The order of the low levels of H₇⁵⁺ (centred hexagon, R = 2 bohr)

Two electrons move in the continuum around fixed nuclei: H(2), H(3), H(4), H(5), H(6) and H(7) go round a regular hexagon, at a distance R from H(1) at its centre, where R = 2. In atomic units Ĥ = h₁ + h₂ + 1/r₁₂, with h = −∇²/2 − 1/r_H(1) − 1/r_H(2) − 1/r_H(3) − 1/r_H(4) − 1/r_H(5) − 1/r_H(6) − 1/r_H(7). Energies omit the nuclear repulsion, 12·1/2 + 6·1/3.464 + 3·1/4 ≈ 8.482. The point group is D6h, with H(1) at (0, 0, 0) and H(2) at (2.00, 0, 0) and the others placed by symmetry. Levels are numbered 1¹A₁g, 2¹A₁g, … in each sector. How much of their order can be proved?

Bounds are rounded outwards (lower ones down, upper ones up). Gaps come from the printed numbers.

The states of h below −1.22 are counted by the eigenvalues above 1 of its Birman–Schwinger kernel. Expanding that in 1428 Sturmians, with a bound on the rest, shows that eigenvalue number 24 is at most 0.977, so there are only 23: 4×a₁g + 3×e₁u + 2×e₂g + 3×a₂u + b₁u + e₁g + b₂u + e₂u. Gaussian orbitals |i⟩ approximate those, and e₁g + a₁g + b₁u + e₁u + b₂u more allow for correlation. Bounds on their residuals prove h ≥ Σ eᵢ|i⟩⟨i| − 1.22(1 − P), where P projects on all 30. These are the main ones used below, with their radius about the centre of charge, their mean inverse distance from each kind of centre (which shows where they sit) and their e:

orbital | √⟨r²⟩ | ⟨1/r_H(1)⟩ | ⟨1/r_H(2)⟩ | e
1a₁g | 1.43 | 1.09 | 0.52 | −3.502
1e₁u | 2.01 | 0.59 | 0.54 | −2.905
2a₁g | 2.17 | 0.89 | 0.50 | −2.423
1e₂g | 2.31 | 0.49 | 0.53 | −2.368
1a₂u | 2.0 | 0.61 | 0.42 | −2.291
1b₁u | 2.5 | 0.44 | 0.54 | −1.926
1e₁g | 2.6 | 0.44 | 0.39 | −1.808

Without repulsion a configuration has its bare energy, the sum of its e. A state with an electron outside P is only known to lie above −3.502 − 1.22 = −4.722, a ceiling on every bound from these orbitals. Bazley's projection restores part of the repulsion: by Cauchy–Schwarz, 1/r₁₂ is at least the operator that is (Q r₁₂ Q)⁻¹ on a set Q of configurations and 0 elsewhere, so that replacement lowers every level. Here Q holds all 900 products, and the true Ĥ in the same space gives upper bounds (41 s). Each gap is relative to the level's distance below the one-electron ion at −3.500.

level | leading configuration (uncertified) | its bare energy | lower | upper | gap
1¹A₁g | (1a₁g)² 93% | −3.502 − 3.502 = −7.004 | −6.399 | −6.373 | 0.90%
1³E₁u | 1a₁g 1e₁u 98% | −3.502 − 2.905 = −6.407 | −5.998 | −5.989 | 0.36%
1¹E₁u | 1a₁g 1e₁u 95% | −3.502 − 2.905 = −6.407 | −5.840 | −5.810 | 1.3%
1¹E₂g | 1a₁g 1e₂g 56% | −3.502 − 2.368 = −5.870 | −5.515 | −5.507 | 0.40%
1³A₁g | 1a₁g 2a₁g 98% | −3.502 − 2.423 = −5.925 | −5.496 | −5.475 | 1.1%
1³E₂g | 1a₁g 1e₂g 98% | −3.502 − 2.368 = −5.870 | −5.460 | −5.442 | 0.93%
1³A₂g | (1e₁u)² 98% | −2.905 − 2.905 = −5.810 | −5.414 | −5.404 | 0.53%
2¹A₁g | 1a₁g 2a₁g 45% | −3.502 − 2.423 = −5.925 | −5.414 | −5.366 | 2.6%
1³A₂u | 1a₁g 1a₂u 97% | −3.502 − 2.291 = −5.793 | −5.363 | −5.347 | 0.87%
1¹A₂u | 1a₁g 1a₂u 94% | −3.502 − 2.291 = −5.793 | −5.287 | −5.254 | 1.9%
2¹E₂g | (1e₁u)² 53% | −2.905 − 2.905 = −5.810 | −5.271 | −5.222 | 2.8%
3¹A₁g | (1e₁u)² 48% | −2.905 − 2.905 = −5.810 | −5.250 | −5.195 | 3.2%
1³B₁u | 1a₁g 1b₁u 69% | −3.502 − 1.926 = −5.428 | −5.072 | −5.056 | 1.0%
1¹B₁u | 1a₁g 1b₁u 84% | −3.502 − 1.926 = −5.428 | −5.067 | −5.049 | 1.2%
1³B₂u | 1e₁u 1e₂g 97% | −2.905 − 2.368 = −5.273 | −4.975 | −4.969 | 0.41%
2¹E₁u | 1e₁u 2a₁g 56% | −2.905 − 2.423 = −5.328 | −4.955 | −4.944 | 0.76%
2³E₁u | 1e₁u 2a₁g 84% | −2.905 − 2.423 = −5.328 | −4.953 | −4.935 | 1.3%
1¹E₁g | 1a₁g 1e₁g 79% | −3.502 − 1.808 = −5.310 | −4.950 | −4.939 | 0.76%
1³E₁g | 1a₁g 1e₁g 94% | −3.502 − 1.808 = −5.310 | −4.937 | −4.923 | 0.98%
2³B₁u | 1e₁u 1e₂g 69% | −2.905 − 2.368 = −5.273 | −4.927 | −4.905 | 1.6%

The same calculation puts every other level at −4.875 or above, so exactly 5·1 + 5·2 + 6·3 + 4·6 = 57 states lie lower, counting each level's spin and spatial degeneracy. The proved order is 1¹A₁g < 1³E₁u < 1¹E₁u < 1¹E₂g < 1³A₁g < 1³E₂g < {1³A₂g, 2¹A₁g} < 1³A₂u < {1¹A₂u, 2¹E₂g, 3¹A₁g} < {1³B₁u, 1¹B₁u} < 1³B₂u < {2¹E₁u, 2³E₁u, 1¹E₁g, 1³E₁g, 2³B₁u}, with chains of overlapping enclosures in braces. Within braces, 1¹A₂u lies below 3¹A₁g; 2¹E₁u and 1¹E₁g lie below 1³E₁g and 2³B₁u; 2³E₁u lies below 2³B₁u. Repulsion puts 1³B₂u below 2³E₁u, although 1e₁u 1e₂g starts 0.055 above 1e₁u 2a₁g.

Separate Temple–Lehmann bounds with correlated Gaussians narrow 1¹A₁g to [−6.377563, −6.377380], 1³E₁u to [−5.990633, −5.990206], 1¹E₁u to [−5.816669, −5.815865], 2¹A₁g to [−5.3771, −5.3749] and 3¹A₁g to [−5.2126, −5.2087]. That sharpens the order to 1¹A₁g < 1³E₁u < 1¹E₁u < 1¹E₂g < 1³A₁g < 1³E₂g < 1³A₂g < 2¹A₁g < 1³A₂u < {1¹A₂u, 2¹E₂g} < 3¹A₁g < {1³B₁u, 1¹B₁u} < 1³B₂u < {2¹E₁u, 2³E₁u, 1¹E₁g, 1³E₁g, 2³B₁u}. Within braces, 2¹E₁u and 1¹E₁g lie below 1³E₁g and 2³B₁u; 2³E₁u lies below 2³B₁u.

Where one configuration makes up at least half of both a triplet and a singlet of the same symmetry, the best of these enclosures test Hund's rule. The means are those of the pure configuration in each spin:

configuration | levels | ⟨r₁₂⟩ | ⟨1/r₁₂⟩ | singlet − triplet | lower level
1a₁g 1e₁u | 1³E₁u, 1¹E₁u | 2.63, 1.94 | 0.434, 0.657 | [0.173537, 0.174768] | triplet
1a₁g 1e₂g | 1³E₂g, 1¹E₂g | 2.58, 2.50 | 0.440, 0.519 | [−0.073, −0.047] | singlet
1a₁g 1a₂u | 1³A₂u, 1¹A₂u | 2.48, 2.14 | 0.465, 0.597 | [0.060, 0.109] | triplet
1a₁g 1b₁u | 1³B₁u, 1¹B₁u | 2.73, 2.71 | 0.421, 0.461 | [−0.011, 0.023] | undecided
1e₁u 2a₁g | 2³E₁u, 2¹E₁u | 3.02, 2.39 | 0.408, 0.543 | [−0.020, 0.009] | undecided
1a₁g 1e₁g | 1³E₁g, 1¹E₁g | 2.82, 2.78 | 0.408, 0.443 | [−0.027, −0.002] | singlet